# Turning a rounded numerical certificate into a proof: one N–N σ bond and one lone pair of the molecule C=NNN with its N2–N3–N4–H8 dihedral at 0°

The molecule CH₅N₃ (SMILES C=NNN, with its heavy atoms numbered from the left), turned about its N3–N4 bond so that the dihedral N2–N3–N4–H8 is 0° (from 73°). Bond lengths in Å: N3–N4 1.41. We keep 4 electrons in 3 atom-centred combinations of RHF/cc-pVDZ orbitals, and freeze the other 28. They are 1 = sp(N3→N4), 2 = sp(N4→N3), 3 = sp(N3).

H = Σ h_pq E_pq + ½ Σ (pq|rs) (E_pq E_rs − δ_qr E_ps), where E_pq = a†_p↑ a_q↑ + a†_p↓ a_q↓. It is defined by these rounded integrals, in units of 5 millihartree, with h_pq = h_qp and (pq|rs) = (qp|rs) = (rs|pq). Any others are zero.
h11 = −485, h22 = −378, h33 = −428, h12 = −100, h13 = −22, h23 = −9
(11|11) = 186, (11|22) = 107, (11|33) = 129, (22|22) = 178, (22|33) = 76, (33|33) = 134
(12|12) = 3, (13|13) = 11, (23|23) = 1
(11|12) = 3, (11|13) = 5, (22|12) = 3, (22|13) = 4, (22|23) = −3, (33|12) = −1, (33|13) = 6, (33|23) = 2
(12|13) = 1

Proved bounds are rounded outwards, and the gaps between them come from the printed numbers. Means, estimates and other approximate numbers below are rounded one at a time, so a list of them can miss its exact total in the last digit, and one that shows as zero may just be small.

Let E be the lowest energy of 4 electrons with total spin 0. A numerical solver can find a sum of squares that nearly equals H − L, but its output is inexact, so it proves nothing as it stands. The aim is to repair it while giving up as little of L as possible. We keep very few digits here, so that the cost of each step shows.

## A trial state

H is small enough to diagonalize numerically, so we use the ground state and its energy to choose a short trial state, allowing up to nine configurations and 30 determinants in all. For an upper bound, mix these configurations, where |↑↓2⟩ means a†_1↑ a†_2↓ a†_3↑ a†_3↓ acting on the vacuum, and so on:
φ1 = |↑↓2⟩ − |↓↑2⟩
φ2 = |202⟩
φ3 = |022⟩
φ4 = |220⟩
φ5 = |↑2↓⟩ − |↓2↑⟩
The determinant |↑↓2⟩ has the energy −485 − 378 − 2·428 + 134 + 107 + 2·129 + 2·76 − 11 − 1 = −1080. By the Slater–Condon rules, the lower triangle of ⟨φi|H + 1080|φj⟩ is
φ1: 6
φ2: −198, 68
φ3: −198, 3, 82
φ4: 0, 1, 11, 140
φ5: 24, 0, −16, −18, 182
Take ψ = 50 φ1 + 43 φ2 + 40 φ3 − 2 φ4 − φ5. Then ⟨ψ|H + 1080|ψ⟩ = −1363530 and ⟨ψ|ψ⟩ = 8455, so E ≤ −1080 − 1363530/8455 ≤ −1241.26.

## The solver's answer

Let e_pqrs = E_pq E_rs − δ_qr E_ps, n_p = E_pp and T_pq = E_pq + E_qp, with numbers in place of subscripts, as in e1123, let N count the electrons, and let S² be the square of their total spin. P_pp = a_p↓ a_p↑ and P_pq = a_q↓ a_p↑ + a_p↓ a_q↑ remove singlet pairs. R_pq = (√2 a_q↑ a_p↑, a_q↓ a_p↑ + a_q↑ a_p↓, √2 a_q↓ a_p↓) removes a triplet pair. Products of vectors are summed over their components. We give the solver a small penalty, refined over three runs, that favours using fewer operators. Here we let the solver use only the P and R and their adjoints. The solver says that H − L ≈ Σ G_XY X†Y + Z, with L = −1241.31, where
Z = (N − 4)(−9.2 − 3.6 n1 − 36.1 n2 + 66.5 n3 + 43.6 T12 − 6.6 T13 − 6.7 T23) + 9.6 S²
vanishes on the states in question. G should be positive semidefinite, which would make the first part a sum of squares. It has these blocks, shown by their lower triangles.

Block 1:
P11: 67.7
P22: 83.6, 103.1
P33: 2.6, 3.2, 0.1
P12: −62.5, −77.1, −2.4, 57.6
P13: 1.3, 1.5, 0, −1.2, 0
P23: −2.5, −3.1, −0.1, 2.3, 0, 0.1

Block 2:
P11†: 139.9
P22†: −80.6, 161.4
P33†: 8.4, −2.2, 15.2
P12†: 21.9, 36.5, 2.4, 24.4
P13†: 10.4, −1.5, 12.6, 5, 45.7
P23†: 3.5, 6.7, 8.8, 3, −22.3, 30.4

Block 3:
R12†: 69.5
R13†: 2.8, 25.2
R23†: −5.3, −22.3, 19.9

## What is wrong with it

First, the identity isn't exact. To find the error ε = H − L − Z − Σ G X†Y, put everything in normal order, using
P_pr†P_qs = e_pqrs + e_psrq, halved for each P with two equal indices
R_pr†R_qs = e_pqrs − e_psrq
The adjoints of P and R give the same two-electron terms, along with one-electron terms and constants from their commutators. An operator and its adjoint have the same mean in a real state, so we count them together. For example, here are a few coefficients in H, less those in Z and in each block that has them:
e1113: 10 + 13.2 − 2.6 − 20.8 = −0.2
e1123: 13.4 + 2.4 − 10 − 5.6 = 0.2
e1221: 3 + 9.6 − 57.6 − 24.4 + 69.5 = 0.1
e1331: 11 + 9.6 − 45.7 + 25.2 = 0.1
e2223: −6 + 13.4 + 6.2 − 13.4 = 0.2
Altogether,
ε = −0.59 + 0.3 E11 + 0.2 E13 + 0.1 E22 − 0.4 E23 + 0.1 E33 − 0.2 e1113 + 0.2 e1123 + 0.1 e1221 + 0.1 e1331 + 0.05 e2222 + 0.2 e2223 + 0.05 e3333

Second, an optimal G has eigenvalues at zero, and rounding pushes some of them below it. The blocks' lowest eigenvalues, rounded down and checked exactly, are −0.127, −0.088 and 0.028.

## The crudest repair

The mean of each E is at most 2 in size, and that of each e at most 4. Adding up the sizes of the coefficients gives ε ≥ −0.59 − 2·1.1 − 4·0.9 = −6.39. A block whose lowest eigenvalue is −η is at least −η Σ X†X, and each X†X is at most its largest eigenvalue:
block 1: Σ X†X ≤ 1 + 1 + 1 + 2 + 2 + 2 = 9
block 2: Σ X†X ≤ 1 + 1 + 1 + 2 + 2 + 2 = 9
So E ≥ −1241.31 − 6.39 − 9·0.127 − 9·0.088 = −1249.635.

## Using the number of pairs

That allows every term of ε to be as bad as the limits of 2 and 4 permit, all at once, although its mean in ψ is only about 0.09. A better way is to treat ε like a Hamiltonian. For a fixed number of particles it is a constant plus a sum over pairs, with its one-particle part shared among each particle's partners. So it is at least that constant, plus the number of singlet pairs times the lowest singlet eigenvalue of that two-particle matrix, and the same for triplets. Here the electrons form 3 singlet and 3 triplet pairs, and the 2 holes 1 and 0. With the eigenvalues rounded down,
by electrons, ε ≥ −0.59 − 3·0.006 − 3·0.009 = −0.635
by holes, ε ≥ 0.21 − 0.3 = −0.09

The same method applies to the sum of the terms −η Σ X†X, whose mean in ψ is about −0.72. By electrons, it is at least −0.792 − 3·0.254 + 3·0.176 = −1.026. By holes, it is at least −1.143 + 0.332 = −0.811. So E ≥ −1241.31 − 0.09 − 0.811 = −1242.211.

## Letting the pair blocks absorb the errors

An error only matters in the directions where G is nearly zero. Elsewhere G can absorb it for nothing. The blocks of P and R are themselves a two-particle matrix for electrons, and those of their adjoints are one for holes. So add ε, and the terms −η Σ X†X of all the other blocks, to one of these before taking its lowest eigenvalues.
With block 1, by electrons, the sum is at least −1.382 − 3·0.018 + 3·0.167 = −0.935.
With blocks 2 and 3, by holes, the sum is at least −0.933 + 0.34 = −0.593.
So E ≥ −1241.31 − 0.593 = −1241.903.
We try the remaining repairs only by holes.

## Raising only the cheap diagonal entries

Adding η to every diagonal entry of a block costs η times the mean of Σ X†X. It may be cheaper to raise only the entries that its negative directions need, and among those to prefer an X†X with a small mean in ψ.
In block 1 the means are about 0.22, 0.19, 1.00, 1.18, 1.03 and 0.97. Adding 0.08 for P11, 0.21 for P22, 0.06 for P33, 0.04 for P12, 0.18 for P13 and 0.03 for P23 makes it positive.
With these in place of the terms in η, the sum by holes is at least −0.64 + 0.246 = −0.394. So E ≥ −1241.31 − 0.394 = −1241.704.

## Writing out the squares instead

Another way to make a block positive is to write it as explicit squares. Complete the square on its largest diagonal entry, round the coefficients, and repeat until only rounding errors are left. Squares are positive however they are rounded, and what is left of the block joins ε.
block 1: 103|P22 + 0.81 P11 + 0.03 P33 − 0.75 P12 + 0.01 P13 − 0.03 P23|²
With no terms in η, the sum by holes is then at least −0.242 − 0.402 = −0.644. So E ≥ −1241.31 − 0.644 = −1241.954.

## What each repair costs

| repair | loss from L, in millihartree |
| --- | --- |
| adding up the sizes | 41.6 |
| counting pairs | 4.50 |
| absorbing the errors | 2.96 |
| raising only the cheap entries | 1.97 |
| writing out the squares | 3.22 |

## Result

So, rounding outwards, −1241.71 ≤ E ≤ −1241.26 is proved for this Hamiltonian. The window is 0.45 wide (about 2.3 millihartree). Diagonalizing in floating point gives E ≈ −1241.30, which isn't part of the proof.

# The same method for 5 electrons in 4 orbitals of the radical cation of ethyl formate with its C4–O5 bond stretched to 1.55 Å

C₃H₆O₂⁺, the radical cation of ethyl formate (SMILES CCOC=O, with its heavy atoms numbered from the left), with its C4–O5 bond stretched from 1.21 to 1.55 Å. We keep 5 electrons in 4 localized ROHF/6-31G* orbitals of the doublet, and freeze the other 34. Filled in the mean field: 1 = σ(C4–O5), 2 = p(O5). Half filled: 3 = p′(O5). Empty: 4 = σ*(C4–O5). Only the repulsion integrals that round to at least 20 millihartree in size are kept, and the mean field of the others is included in h.

H = Σ h_pq E_pq + ½ Σ (pq|rs) (E_pq E_rs − δ_qr E_ps), where E_pq = a†_p↑ a_q↑ + a†_p↓ a_q↓. It is defined by these rounded integrals, in units of 10 millihartree, with h_pq = h_qp and (pq|rs) = (qp|rs) = (rs|pq). Any others are zero.
h11 = −360, h22 = −337, h33 = −332, h44 = −266, h14 = 53
(11|11) = 74, (11|22) = 60, (11|33) = 59, (11|44) = 66, (22|22) = 74, (22|33) = 67, (22|44) = 55, (33|33) = 76, (33|44) = 54, (44|44) = 64
(12|12) = 4, (13|13) = 4, (14|14) = 19, (23|23) = 4, (24|24) = 3, (34|34) = 3
(11|14) = −6, (22|14) = −17, (33|14) = −18, (44|14) = −3
(12|24) = −2, (13|34) = −3

Let E be the lowest energy of 5 electrons with total spin 1/2.

## A trial state

H is small enough to diagonalize numerically, so we use the ground state and its energy to choose a short trial state, allowing up to nine configurations and 30 determinants in all. For an upper bound, mix these configurations, where |22↑0⟩ means a†_1↑ a†_1↓ a†_2↑ a†_2↓ a†_3↑ acting on the vacuum, and so on:
φ1 = |22↑0⟩
φ2 = |02↑2⟩
φ3 = |↑2↑↓⟩ − |↑2↓↑⟩
φ4 = |20↑2⟩
The determinant |22↑0⟩ has the energy −2·360 − 2·337 − 332 + 74 + 74 + 4·60 + 2·59 + 2·67 − 2·4 − 4 − 4 = −1102. By the Slater–Condon rules, the lower triangle of ⟨φi|H + 1102|φj⟩ is
φ1: 0
φ2: 19, 151
φ3: 6, −6, 135
φ4: 3, 4, −2, 101
Take ψ = 100 φ1 − 12 φ2 − 5 φ3 − 3 φ4. Then ⟨ψ|H + 1102|ψ⟩ = −27864 and ⟨ψ|ψ⟩ = 10203, so E ≤ −1102 − 27864/10203 ≤ −1104.73.

## The solver's answer

S_pq = ½ a_p† σ a_q, with σ the Pauli matrices, is a spin vector. The solver says that H − L ≈ Σ G_XY X†Y + Z, with L = −1104.91, where
Z = (N − 5)(−170.6 + 38.4 n1 + 21.8 n2 + 18 n3 + 34.5 n4 − 16.4 T14) − 1.8(S² − 0.75)
vanishes on the states in question. G should be positive semidefinite, which would make the first part a sum of squares. It has these blocks, shown by their lower triangles.

Block 1:
P11: 0.1
P22: 0, 0
P33: 0.3, 0.1, 1
P44: 0.7, 0.3, 2.4, 5.6
P14: 0.1, 0, 0.2, 0.5, 0.1

Block 2:
P11†: 1.8
P22†: 6.5, 27.9
P33†: 3.7, 3.9, 36.9
P44†: 0.6, 2.2, 0.6, 0.2
P14†: 0.3, −2.2, −3.2, 1.5, 40.4

Block 3:
P13†: 1.1
P34†: −0.1, 0

Block 4:
P23†: 14.1

Block 5:
R23†: 12.1

Block 6:
E12: 0.3
E21: −1, 3.2
E24: 0.7, −2.3, 1.7
E42: 0, −0.1, 0.1, 0

Block 7:
S11: 5
S14: −15.4, 96.2
S22: 1, −1.7, 0.2
S33: −1.1, 6.6, −0.1, 0.5
S41: 2, −11.8, 0.2, −0.8, 1.5
S44: −1.2, −17.1, −0.8, −1.1, 1.9, 9

Block 8:
S12: 0.1
S21: 0.4, 1.3
S24: 0.6, 1.9, 5.3
S42: 0, −0.1, −0.3, 0

## What is wrong with it

First, the identity isn't exact. To find the error ε = H − L − Z − Σ G X†Y, put everything in normal order, using
P_pr†P_qs = e_pqrs + e_psrq, halved for each P with two equal indices
R_pr†R_qs = e_pqrs − e_psrq
E_qp†E_rs = e_pqrs + δ_qr E_ps
S_qp†S_rs = ¾ δ_qr E_ps − ¼ e_pqrs − ½ e_psrq
For example, here are a few coefficients in H, less those in Z and in each block that has them:
e1114: −12 + 32.8 − 0.2 − 0.6 − 20.1 = −0.1
e1212: 4 − 6.5 + 2 + 0.6 = 0.1
e1441: 19 − 1.8 − 0.1 − 40.4 + 23.225 = −0.075
e2442: 3 − 1.8 − 1.7 − 0.8 + 1.325 = 0.025
e3333: 38 − 19.35 − 0.5 − 18.45 + 0.375 = 0.075
Altogether,
ε = −0.04 − 0.2 E11 + 0.2 E14 − 0.075 E22 − 0.025 E33 − 0.025 E44 + 0.05 e1111 − 0.1 e1114 + 0.1 e1122 + 0.05 e1133 − 0.05 e1144 + 0.1 e1212 + 0.05 e1221 + 0.05 e1224 − 0.05 e1242 − 0.05 e1422 − 0.1 e1433 − 0.075 e1441 + 0.05 e2222 + 0.05 e2233 + 0.05 e2244 + 0.1 e2332 − 0.15 e2424 + 0.025 e2442 + 0.075 e3333 + 0.05 e3344 + 0.1 e3443

Second, an optimal G has eigenvalues at zero, and rounding pushes some of them below it. The blocks' lowest eigenvalues, rounded down and checked exactly, are −0.057, −0.053, −0.01, 14.1, 12.1, −0.039, −0.061 and −0.05.

## The crudest repair

Adding up the sizes of the coefficients gives ε ≥ −0.04 − 2·0.525 − 4·1.475 = −6.99. A block whose lowest eigenvalue is −η is at least −η Σ X†X, and each X†X is at most its largest eigenvalue:
block 1: Σ X†X ≤ 1 + 1 + 1 + 1 + 2 = 6
block 2: Σ X†X ≤ 1 + 1 + 1 + 1 + 2 = 6
block 3: Σ X†X ≤ 2 + 2 = 4
block 6: Σ X†X ≤ 2 + 2 + 2 + 2 = 8
block 7: Σ X†X ≤ 0.75 + 1.5 + 0.75 + 0.75 + 1.5 + 0.75 = 6
block 8: Σ X†X ≤ 1.5 + 1.5 + 1.5 + 1.5 = 6
So E ≥ −1104.91 − 6.99 − 6·0.057 − 6·0.053 − 4·0.01 − 8·0.039 − 6·0.061 − 6·0.05 = −1113.578.

## Using the number of pairs

That allows every term of ε to be as bad as the limits of 2 and 4 permit, all at once, although its mean in ψ is only about −0.01. A better way is to treat ε like a Hamiltonian. Here the electrons form 4 singlet and 6 triplet pairs, and the 3 holes 1.5 and 1.5. With the eigenvalues rounded down,
by electrons, ε ≥ −0.04 − 4·0.197 − 6·0.075 = −1.278
by holes, ε ≥ 0.26 − 1.5·0.28 − 1.5·0.288 = −0.592

The same method applies to the sum of the terms −η Σ X†X, whose mean in ψ is about −0.47. By electrons, it is at least −0.358 − 4·0.155 − 6·0.03 = −1.158. By holes, it is at least −0.342 − 1.5·0.183 − 1.5·0.066 = −0.7155. So E ≥ −1104.91 − 0.592 − 0.7155 = −1106.2175.

## Letting the pair blocks absorb the errors

The blocks of P and R are themselves a two-particle matrix for electrons, and those of their adjoints are one for holes. So add ε, and the terms −η Σ X†X of all the other blocks, to one of these before taking its lowest eigenvalues.
With block 1, by electrons, the sum is at least −0.398 − 4·0.149 − 6·0.105 = −1.624.
With blocks 2, 3, 4 and 5, by holes, the sum is at least −0.082 − 1.5·0.215 − 1.5·0.2 = −0.7045.
So E ≥ −1104.91 − 0.7045 = −1105.6145.
We try the remaining repairs only by holes.

## Raising only the cheap diagonal entries

In block 1 the means are about 0.98, 1.00, 0.00, 0.01 and 0.00. Adding 0.03 for P11, 0.07 for P22 and 0.11 for P33 makes it positive.
In block 6 the means are about 0.03, 0.00, 0.00 and 1.97. Adding 0.11 for E12, 0.04 for E24 and 0.02 for E42 makes it positive.
In block 7 the means are about 0.00, 0.02, 0.00, 0.75, 1.47 and 0.00. Adding 0.11 for S11 and 0.15 for S22 makes it positive.
In block 8 the means are about 0.02, 0.00, 0.00 and 1.47. Adding 0.12 for S12 and 0.03 for S42 makes it positive.
With these in place of the terms in η, the sum by holes is at least 0.05 − 1.5·0.264 − 1.5·0.199 = −0.6445. So E ≥ −1104.91 − 0.6445 = −1105.5545.

## Writing out the squares instead

block 1: 5.6|P44 + 0.13 P11 + 0.05 P22 + 0.43 P33 + 0.09 P14|²
block 6: 3.2|E21 − 0.31 E12 − 0.72 E24 − 0.03 E42|²
block 7: 96.2|S14 − 0.16 S11 − 0.02 S22 + 0.07 S33 − 0.12 S41 − 0.18 S44|² + 5.88|S44 − 0.67 S11 − 0.19 S22 + 0.02 S33 − 0.03 S41|²
block 8: 5.3|S24 + 0.11 S12 + 0.36 S21 − 0.06 S42|² + 0.61|S21 + 0.31 S12 + 0.02 S42|²
With no terms in η, the sum by holes is then at least 0.3252 − 1.5·0.417 − 1.5·0.338 = −0.8073. So E ≥ −1104.91 − 0.8073 = −1105.7173.

## What each repair costs

| repair | loss from L, in millihartree |
| --- | --- |
| adding up the sizes | 86.7 |
| counting pairs | 13.1 |
| absorbing the errors | 7.04 |
| raising only the cheap entries | 6.44 |
| writing out the squares | 8.07 |

## Result

So, rounding outwards, −1105.56 ≤ E ≤ −1104.73 is proved for this Hamiltonian. The window is 0.83 wide (about 8.3 millihartree). Diagonalizing in floating point gives E ≈ −1104.75, which isn't part of the proof.

# The same method for 5 electrons in 4 orbitals of the radical cation of ethyl formate with its C4–O5 bond stretched to 2.50 Å

C₃H₆O₂⁺, the radical cation of ethyl formate (SMILES CCOC=O, with its heavy atoms numbered from the left), with its C4–O5 bond stretched from 1.21 to 2.50 Å. We keep 5 electrons in 4 localized ROHF/6-31G* orbitals of the doublet, and freeze the other 34. Filled in the mean field: 1 = σ(C4–O5), 2 = p(O5). Half filled: 3 = p′(O5). Empty: 4 = σ*(C4–O5). Only the repulsion integrals that round to at least 20 millihartree in size are kept, and the mean field of the others is included in h.

H = Σ h_pq E_pq + ½ Σ (pq|rs) (E_pq E_rs − δ_qr E_ps), where E_pq = a†_p↑ a_q↑ + a†_p↓ a_q↓. It is defined by these rounded integrals, in units of 10 millihartree, with h_pq = h_qp and (pq|rs) = (qp|rs) = (rs|pq). Any others are zero.
h11 = −240, h22 = −317, h33 = −318, h44 = −252, h14 = 64
(11|11) = 46, (11|22) = 42, (11|33) = 42, (11|44) = 46, (22|22) = 82, (22|33) = 74, (22|44) = 52, (33|33) = 83, (33|44) = 52, (44|44) = 52
(12|12) = 2, (14|14) = 20, (23|23) = 4, (24|24) = 2, (34|34) = 2
(22|14) = −22, (33|14) = −22, (44|14) = −6
(12|24) = −2, (13|34) = −2

Let E be the lowest energy of 5 electrons with total spin 1/2.

## A trial state

H is small enough to diagonalize numerically, so we use the ground state and its energy to choose a short trial state, allowing up to nine configurations and 30 determinants in all. For an upper bound, mix these configurations, where |2↑↑↓⟩ means a†_1↑ a†_1↓ a†_2↑ a†_3↑ a†_4↓ acting on the vacuum, and so on:
φ1 = 2|2↑↑↓⟩ − |2↑↓↑⟩ − |2↓↑↑⟩
φ2 = |↑↑↓2⟩ + |↑↓↑2⟩ − 2|↓↑↑2⟩
The determinant |2↑↑↓⟩ has the energy −2·240 − 317 − 318 − 252 + 46 + 2·42 + 2·42 + 2·46 + 74 + 52 + 52 − 2 − 20 − 4 = −909. By the Slater–Condon rules, the lower triangle of ⟨φi|H + 909|φj⟩ is
φ1: 12
φ2: 120, 78
Take ψ = 20 φ1 − 15 φ2. Then ⟨ψ|H + 909|ψ⟩ = −49650 and ⟨ψ|ψ⟩ = 3750, so E ≤ −909 − 49650/3750 ≤ −922.24.

## The solver's answer

The solver says that H − L ≈ Σ G_XY X†Y + Z, with L = −922.97, where
Z = (N − 5)(−164.9 + 10.3 n1 + 33.1 n2 + 34.6 n3 + 19.6 n4 − 16.4 T14) − 0.3(S² − 0.75)
vanishes on the states in question. G should be positive semidefinite, which would make the first part a sum of squares. It has these blocks, shown by their lower triangles.

Block 1:
P11: 1.4
P22: 0.1, 0
P33: 0.7, 0, 0.4
P44: 2.6, 0.1, 1.3, 5
P14: 1.8, 0.1, 0.9, 3.3, 2.2

Block 2:
P11†: 25.3
P22†: 1.9, 13
P33†: −0.7, 4, 9.4
P44†: 10.1, 1.9, 0.7, 4.4
P14†: 10.7, −2.1, −2.9, 2.7, 11

Block 3:
P12†: 2.3
P24†: −1.9, 1.5

Block 4:
P13†: 1.7
P34†: −1.4, 1.1

Block 5:
P23†: 3.9

Block 6:
R13†: 0.5
R34†: −0.1, 0

Block 7:
n1: 2.8
E14: 3.8, 5.3
n2: −1.8, −2.5, 1.2
n3: −2.2, −2.8, 1.2, 2.2
E41: 1.7, 2.4, −1.1, −1.3, 1.1
n4: 2.1, 2.8, −1.2, −1.8, 1.3, 1.7

Block 8:
E13: 0.2
E43: −0.2, 0.2

Block 9:
S11: 5
S14: 4.2, 3.5
S22: 0.6, 0.5, 0.1
S33: 1.8, 1.5, 0.2, 0.7
S41: −2, −1.7, −0.3, −0.7, 0.8
S44: −1.2, −1, −0.1, −0.4, 0.5, 0.3

## What is wrong with it

First, the identity isn't exact.
For example, here are a few coefficients in H, less those in Z and in each block that has them:
e1111: 23 − 10.525 − 0.7 − 12.65 − 2.8 + 3.75 = 0.075
e1133: 42 − 45.05 − 1.7 − 0.5 + 4.4 + 0.9 = 0.05
e1414: 20 − 2.6 − 10.1 − 4.8 − 2.55 = −0.05
e2233: 74 − 67.85 − 3.9 − 2.4 + 0.1 = −0.05
e3333: 41.5 − 34.825 − 0.2 − 4.7 − 2.2 + 0.525 = 0.1
Altogether,
ε = 0.145 − 0.125 E11 + 0.35 E14 − 0.05 E22 − 0.325 E44 + 0.075 e1111 + 0.1 e1114 + 0.05 e1122 + 0.05 e1133 + 0.1 e1144 + 0.1 e1331 + 0.2 e1334 − 0.05 e1414 − 0.1 e1422 − 0.025 e1441 − 0.15 e1444 + 0.05 e2222 − 0.05 e2233 + 0.1 e2442 + 0.1 e3333 − 0.05 e3344

Second, an optimal G has eigenvalues at zero, and rounding pushes some of them below it. The blocks' lowest eigenvalues, rounded down and checked exactly, are −0.052, −0.03, −0.042, −0.032, 3.9, −0.02, −0.053, 0 and −0.078.

## The crudest repair

Adding up the sizes of the coefficients gives ε ≥ 0.145 − 2·0.85 − 4·1.35 = −6.955. A block whose lowest eigenvalue is −η is at least −η Σ X†X, and each X†X is at most its largest eigenvalue:
block 1: Σ X†X ≤ 1 + 1 + 1 + 1 + 2 = 6
block 2: Σ X†X ≤ 1 + 1 + 1 + 1 + 2 = 6
block 3: Σ X†X ≤ 2 + 2 = 4
block 4: Σ X†X ≤ 2 + 2 = 4
block 6: Σ X†X ≤ 6 + 6 = 12
block 7: Σ X†X ≤ 4 + 2 + 4 + 4 + 2 + 4 = 20
block 9: Σ X†X ≤ 0.75 + 1.5 + 0.75 + 0.75 + 1.5 + 0.75 = 6
So E ≥ −922.97 − 6.955 − 6·0.052 − 6·0.03 − 4·0.042 − 4·0.032 − 12·0.02 − 20·0.053 − 6·0.078 = −932.481.

## Using the number of pairs

That allows every term of ε to be as bad as the limits of 2 and 4 permit, all at once, although its mean in ψ is only about −0.19. A better way is to treat ε like a Hamiltonian. Here the electrons form 4 singlet and 6 triplet pairs, and the 3 holes 1.5 and 1.5. With the eigenvalues rounded down,
by electrons, ε ≥ 0.145 − 4·0.197 − 6·0.194 = −1.807
by holes, ε ≥ −0.355 − 1.5·0.24 − 1.5·0.242 = −1.078

The same method applies to the sum of the terms −η Σ X†X, whose mean in ψ is about −0.88. By electrons, it is at least −0.716 − 4·0.168 − 6·0.022 = −1.52. By holes, it is at least −1.16 − 1.5·0.06 + 1.5·0.082 = −1.127. So E ≥ −922.97 − 1.078 − 1.127 = −925.175.

## Letting the pair blocks absorb the errors

The blocks of P and R are themselves a two-particle matrix for electrons, and those of their adjoints are one for holes. So add ε, and the terms −η Σ X†X of all the other blocks, to one of these before taking its lowest eigenvalues.
With block 1, by electrons, the sum is at least −0.571 − 4·0.243 − 6·0.201 = −2.749.
With blocks 2, 3, 4, 5 and 6, by holes, the sum is at least −1.515 + 1.5·0.136 + 1.5·0.019 = −1.2825.
So E ≥ −922.97 − 1.2825 = −924.2525.
We try the remaining repairs only by holes.

## Raising only the cheap diagonal entries

In block 1 the means are about 0.64, 0.00, 0.00, 0.36 and 1.00. Adding 0.05 for P11, 0.05 for P22, 0.02 for P33 and 0.07 for P14 makes it positive.
In block 7 the means are about 2.92, 0.36, 1.00, 1.00, 0.64 and 2.08. Adding 0.03 for n1, 0.13 for n2 and 0.04 for E41 makes it positive.
In block 9 the means are about 0.27, 0.27, 0.75, 0.75, 0.48 and 0.48. Adding 0.07 for S11, 0.03 for S14, 0.07 for S22, 0.12 for S41 and 0.07 for S44 makes it positive.
With these in place of the terms in η, the sum by holes is at least −1.255 + 1.5·0.111 + 1.5·0.034 = −1.0375. So E ≥ −922.97 − 1.0375 = −924.0075.

## Writing out the squares instead

block 1: 5|P44 + 0.52 P11 + 0.02 P22 + 0.26 P33 + 0.66 P14|²
block 7: 5.3|E14 + 0.72 n1 − 0.47 n2 − 0.53 n3 + 0.45 E41 + 0.53 n4|² + 0.71|n3 − 0.25 n1 − 0.17 n2 − 0.05 E41 − 0.44 n4|²
block 9: 5|S11 + 0.84 S14 + 0.12 S22 + 0.36 S33 − 0.4 S41 − 0.24 S44|²
With no terms in η, the sum by holes is then at least 0.416336 − 1.5·0.16 − 1.5·0.252 = −0.201664. So E ≥ −922.97 − 0.201664 = −923.171664.

## What each repair costs

| repair | loss from L, in millihartree |
| --- | --- |
| adding up the sizes | 95.1 |
| counting pairs | 22.1 |
| absorbing the errors | 12.8 |
| raising only the cheap entries | 10.4 |
| writing out the squares | 2.02 |

## Result

So, rounding outwards, −923.18 ≤ E ≤ −922.24 is proved for this Hamiltonian. The window is 0.94 wide (about 9.4 millihartree). Diagonalizing in floating point gives E ≈ −922.30, which isn't part of the proof.